Closed walks for free fermions on a graph of nine sites and twelve bonds

Each site has one fermion mode, and the number of particles is free. Enclose the lowest eigenvalue E₀ of
  (a) H = (−c₁†c₂ − c₁†c₃ − c₁†c₄ − c₂†c₅ − c₃†c₆ − c₃†c₇ − c₄†c₇ − c₄†c₈ − c₅†c₆ − c₅†c₈ − c₅†c₉ − c₇†c₉ + h.c.)
  (b) H = (−c₁†c₂ − c₁†c₃ − c₁†c₄ + c₂†c₅ − c₃†c₆ − c₃†c₇ − c₄†c₇ − c₄†c₈ + c₅†c₆ + c₅†c₈ + c₅†c₉ − c₇†c₉ + h.c.) + c₂†c₂ + c₅†c₅ + c₆†c₆ + c₈†c₈ + c₉†c₉
  (c) H = (−2c₁†c₂ − c₁†c₃ − c₁†c₄ − 2c₂†c₅ − 2c₃†c₆ − c₃†c₇ − c₄†c₇ − 2c₄†c₈ − 2c₅†c₆ − 2c₅†c₈ − 2c₅†c₉ − 2c₇†c₉ + h.c.) + 2c₁†c₁ + c₂†c₂ + 2c₃†c₃ + 2c₄†c₄ + c₆†c₆ + 2c₇†c₇ + c₈†c₈ + c₉†c₉

Bounds, including intermediate ones, are rounded outwards (lower ones down, upper ones up). Percentages come from the rounded numbers as printed.

(a) Let T be the one-particle matrix. Filling its negative levels gives E₀ = (tr T − S)/2, with S = tr |T|. S is bounded through the traces of powers of T, which are sums over closed walks. Here tr T = 0. Applied to each site's unit vector, T, T² and T³ give
  site 1 (and 3, 4, 7, in another order): (0, −1, −1, −1, 0, 0, 0, 0, 0), (3, 0, 0, 0, 1, 1, 2, 1, 0), (0, −4, −6, −6, −2, −1, 0, −1, −3)
  site 2 (and 6, 8, 9): (−1, 0, 0, 0, −1, 0, 0, 0, 0), (0, 2, 1, 1, 0, 1, 0, 1, 1), (−4, 0, −1, −1, −5, −1, −3, −1, 0)
  site 5: (0, −1, 0, 0, 0, −1, 0, −1, −1), (1, 0, 1, 1, 4, 0, 1, 0, 0), (−2, −5, −2, −2, 0, −5, −2, −5, −5)
Their squared norms add up to tr T² = 4·3 + 4·2 + 4 = 24, tr T⁴ = 4·16 + 4·9 + 20 = 120 and tr T⁶ = 4·103 + 4·54 + 116 = 744. By Hölder's inequality, √((tr T²)³/tr T⁴) ≤ S ≤ √(n tr T²) for n sites. That is √(24³/120) ≤ S ≤ √(9·24), or 10.7331 ≤ S ≤ 14.6970.

By the rows' sums of absolute values, every level has a size x between 0 and 4. Sum over the levels a polynomial that is nonnegative there, and whose only odd power is x:
  (2x − 3)²(4 − x)(x + 7) = −4x⁴ + 139x² − 363x + 252, so S ≤ (−4·120 + 139·24 + 252·9)/363 = 1708/121 ≤ 14.1158
  (2x² − 7x + 5)²(4x² + 28x + 59) = 16x⁶ − 272x⁴ + 2211x² − 3430x + 1475, so S ≤ (16·744 − 272·120 + 2211·24 + 1475·9)/3430 ≤ 13.2954
  x(x − 2)²(4 − x)(x² + 8x + 18) = −x⁶ + 26x⁴ − 232x² + 288x, so S ≥ (744 − 26·120 + 232·24)/288 = 133/12 ≥ 11.0833
Finally, E₀ = −S/2.

Hence −6.6477 ≤ E₀ ≤ −5.5416, a gap of 20% of the upper bound's depth below the spectrum's mean (at 0). Numerically (uncertified) E₀ ≈ −6.5391, so the upper bound has 90% of the slack.

(b) Here tr T = 5. Applied to each site's unit vector, T, T² and T³ give
  site 1 (and 3, 4, 7): (0, −1, −1, −1, 0, 0, 0, 0, 0), (3, −1, 0, 0, −1, 1, 2, 1, 0), (1, −5, −6, −6, 0, 0, 0, 0, −3)
  site 2 (and 6, 8, 9): (−1, 1, 0, 0, 1, 0, 0, 0, 0), (−1, 3, 1, 1, 2, 1, 0, 1, 1), (−5, 6, 0, 0, 8, 2, −3, 2, 3)
  site 5: (0, 1, 0, 0, 1, 1, 0, 1, 1), (−1, 2, −1, −1, 5, 2, −1, 2, 2), (0, 8, 0, 0, 13, 8, 0, 8, 8)
So tr T² = 4·3 + 4·3 + 5 = 29, tr T⁴ = 4·17 + 4·19 + 45 = 189 and tr T⁶ = 4·107 + 4·151 + 425 = 1457. By Hölder's inequality, √(29³/189) ≤ S ≤ √(9·29), or 11.3596 ≤ S ≤ 16.1555.

Now x ≤ 5:
  (2x − 3)²(5 − x)(x + 8) = −4x⁴ + 187x² − 507x + 360, so S ≤ (−4·189 + 187·29 + 360·9)/507 = 7907/507 ≤ 15.5957
  (x² − 4x + 3)²(x² + 8x + 19) = x⁶ − 23x⁴ + 235x² − 384x + 171, so S ≤ (1457 − 23·189 + 235·29 + 171·9)/384 = 683/48 ≤ 14.2292
  x(2x − 5)²(5 − x)(8x² + 80x + 225) = −32x⁶ + 1300x⁴ − 18125x² + 28125x, so S ≥ (32·1457 − 1300·189 + 18125·29)/28125 ≥ 11.6106
Finally, E₀ = (5 − S)/2.

Hence −4.6146 ≤ E₀ ≤ −3.3053, a gap of 23% of the upper bound's depth below the spectrum's mean (at 5/2). Numerically E₀ ≈ −4.3365, so the upper bound has 79% of the slack.

(c) Here tr T = 12. Applied to each site's unit vector, T, T² and T³ give
  site 1 (and 3, 4, 7): (2, −2, −1, −1, 0, 0, 0, 0, 0), (10, −6, −4, −4, 4, 2, 2, 2, 0), (40, −34, −24, −24, 4, 2, 12, 2, −12)
  site 2 (and 6, 8, 9): (−2, 1, 0, 0, −2, 0, 0, 0, 0), (−6, 9, 2, 2, −2, 4, 0, 4, 4), (−34, 25, 2, 2, −42, 4, −12, 4, 8)
  site 5: (0, −2, 0, 0, 0, −2, 0, −2, −2), (4, −2, 4, 4, 16, −2, 4, −2, −2), (4, −42, 4, 4, 16, −42, 4, −42, −42)
So tr T² = 4·10 + 4·9 + 16 = 92, tr T⁴ = 4·196 + 4·177 + 336 = 1828 and tr T⁶ = 4·4220 + 4·3793 + 7376 = 39428. By Hölder's inequality, √(92³/1828) ≤ S ≤ √(9·92), or 20.6392 ≤ S ≤ 28.7750.

Now x ≤ 8:
  (x − 3)²(8 − x)(x + 14) = −x⁴ + 139x² − 726x + 1008, so S ≤ (−1828 + 139·92 + 1008·9)/726 ≤ 27.5923
  (x² − 6x + 6)²(x² + 12x + 42) = x⁶ − 54x⁴ + 1188x² − 2592x + 1512, so S ≤ (39428 − 54·1828 + 1188·92 + 1512·9)/2592 ≤ 24.5448
Finally, E₀ = (12 − S)/2.

Hence −6.2724 ≤ E₀ ≤ −4.3196, a gap of 19% of the upper bound's depth below the spectrum's mean (at 6). Numerically E₀ ≈ −5.1231, so the lower bound has 59% of the slack.